Second-order bounds on the dipole moment μ_z of 2-aminothiophene

2-Aminothiophene, C₄H₅NS, is the planar ring S–C(NH₂)–CH–CH–CH, numbered 1 to 5 in that order, with N6 on C2. The ring atoms lie on a circle in the yz plane, with z pointing from its centre to S1 and numbers increasing from +z towards +y, and outside bonds are radial (120° angles within substituents). It has S1–C2 = 1.73, C2–C3 = 1.40, C3–C4 = 1.42, C4–C5 = 1.38, C5–S1 = 1.73, C2–N6 = 1.37, N–H = 1.01 and C–H = 1.09 Å. Ĥ is the Coulomb Hamiltonian of 8 π electrons (44 more are frozen) in 6 orbitals: π₁² π₂² π₃² π₄² of Hartree–Fock (RHF) in cc-pVDZ, and the 2 virtual π combinations closest to the STO-3G space. Its rounded integrals define a finite-basis problem, not the continuum one. Energies are in Eh, with totals counted from E(RHF) = −606.334 Eh. The Fock levels are π₁ −0.545 (30% each on C2 and N6), π₂ −0.452 (44% on N6), π₃ −0.335 (52% on S1), π₄ −0.272 (33% on C5), π₅ 0.245 (35% on C2) and π₆ 0.373 (36% on C4). Percentages are uncertified weights of orbitals on atoms and, below, of vectors in excitations i → a of the RHF determinant (only the largest are listed).

ψ is the lowest of 105 ¹A′ states (in Cs), and A is the dipole moment μ_z, Σqz over all charges q, about the centre of nuclear charge (in D). Operators are projected on these states. Enclose ⟨A⟩ in ψ with a width quadratic in the error of the trial states φ: the normalized Møller–Plesset wavefunctions through a given order. A sharp floor under the second level may be used. Bounds are rounded outwards. Widths are taken from the printed bounds; other table entries, intermediate steps and diagnostics use unrounded values.

As exceptions, shares of the width and ratios quoted in the text come from the printed numbers. The bound s on the sine of φ's angle to ψ is rounded up.

The one-electron matrix of A has the rounded eigenvalues −5.38, −0.77, 0.04 (×2), 6.04, 6.12, and the frozen electrons add −2.81. Filling the unrounded ones from either end with 4 pairs gives A₋ = −15 ≤ A ≤ A₊ = 21.7. The second ¹A′ level (46% π₃ → π₅), rounded down, is β = 0.257. A verified Cholesky factorization of Ĥ − β plus a rank-one term proves that only ψ lies below it (this step needs the whole matrix, and is not timed below). Let E and a be the means in φ, r = (Ĥ − E)φ, σ = ‖r‖ and f = (A − a)φ. By Temple and Eckart, the sine of φ's angle to ψ is at most s = σ/√(σ² + (β − E)²).

For x ⊥ φ, subtracting [Ĥ, |x⟩⟨φ| − |φ⟩⟨x|] from A leaves ⟨A⟩ unchanged since ψ is an eigenstate (the hypervirial theorem). In φ, the mean becomes a′ = a − 2⟨r, x⟩ and the spread ρ = ‖f − Kx‖, where K is Ĥ − E projected off φ. Splitting ψ along and across φ then puts ⟨A⟩ between a′ ∓ 2sρ + s²(A∓ − a′ ∓ 2σ‖x‖), and solving Kx ≈ f removes the term linear in s.

Order 4 has E = −0.0429 and σ = 0.009692, so s = 0.009692/√(0.009692² + 0.2999²) ≈ 0.0324. It has a = −0.4225, ‖f‖ = 5.044 and ⟨r, f⟩ = 0.00884. On f, K has mean 0.43806 and root mean square 0.44792, so the best multiple is x = (0.43806/0.44792²) f = 2.18 f, with ρ = 5.044×√(1 − (0.43806/0.44792)²) ≈ 1.05. With x minimizing ρ among m vectors f, Kf, …:
m | ms | ρ | ‖x‖ | a′ | 2sρ | lower | upper
0 | – | 5.04 | 0 | −0.4225 | 0.326 | −0.77 | −0.07
1 | 1 | 1.05 | 11.0 | −0.4611 | 0.0680 | −0.55 | −0.36
2 | 3 | 0.413 | 11.8 | −0.4738 | 0.0267 | −0.516 | −0.423
4 | 5 | 0.0954 | 12.1 | −0.4789 | 0.00616 | −0.501 | −0.449
8 | 8 | 0.00735 | 12.1 | −0.4789 | 0.000475 | −0.495 | −0.455
16 | 12 | 2.45×10⁻⁵ | 12.1 | −0.4788 | 1.58×10⁻⁶ | −0.495 | −0.455

At m = 8 the bounds are −0.4789 − 0.000475 − 0.00104×(14.52 + 0.24) and −0.4789 + 0.000475 + 0.00104×(22.18 + 0.24). The two terms in ρ are then 2.4% of the width, against 93% at m = 0. The last x is 66% π₃ → π₅ and 23% π₄ → π₆, and its largest contributions to a′ − a are −0.018 (π₃ → π₅), −0.0064 (π₄² → π₅²) and −0.0054 (π₃ π₄ → π₅ π₆).

Diagonalization gives −0.47898, from which these errors are counted. Each row uses the first m within 15% of its best width, and the last column divides its width by 0.132, the distance from RHF's −0.347 to the uncertified true −0.479 (A₋ or A₊ marks a bound no better than that):
φ | dimension | σ | s | error of a | of the last a′ | width at m = 0 | m used | lower | upper | relative width
RHF | 1 | 0.186 | 0.586 | 0.13 | 0.018 | 28 | 2 | −9 | 11 | 150
order 1 | 45 | 0.0752 | 0.250 | 0.13 | 0.015 | 7.7 | 4 | −1.6 | 1.2 | 21
order 2 | 105 | 0.0366 | 0.122 | 0.12 | 0.0043 | 3.2 | 4 | −0.74 | −0.09 | 4.9
order 3 | 105 | 0.0187 | 0.0625 | 0.089 | 0.00090 | 1.5 | 8 | −0.54 | −0.38 | 1.2
order 4 | 105 | 0.00969 | 0.0324 | 0.056 | 0.00014 | 0.70 | 8 | −0.495 | −0.455 | 0.30
order 6 | 105 | 0.00253 | 0.00844 | 0.017 | −1.2×10⁻⁶ | 0.18 | 8 | −0.4802 | −0.4772 | 0.023
order 8 | 105 | 0.000610 | 0.00204 | 0.0038 | 5.4×10⁻⁸ | 0.042 | 16 | −0.47904 | −0.47888 | 0.0012

From order 1 to order 8, s falls 120-fold, the plain width 180-fold and the corrected one 18000-fold. The RHF value, −0.346964, is first excluded by order 3, and order 8 proves that correlation in this space lowers ⟨A⟩ by 0.13191 to 0.13208 D. ⟨A⟩ is negative, as order 2 is the first to prove. Of the uncertified shift, −0.132, changes of occupation (chiefly π₂ −0.015, π₃ −0.025, π₄ −0.061, π₅ +0.069 and π₆ +0.046) supply 0.145. The other −0.277 is off-diagonal, A_pq times the density matrix, with its largest terms from π₃–π₅ (2×3.15×(−0.0155) ≈ −0.098), π₂–π₃ (2×3.13×(−0.0142) ≈ −0.089) and π₁–π₃ (2×3.43×(−0.0123) ≈ −0.084).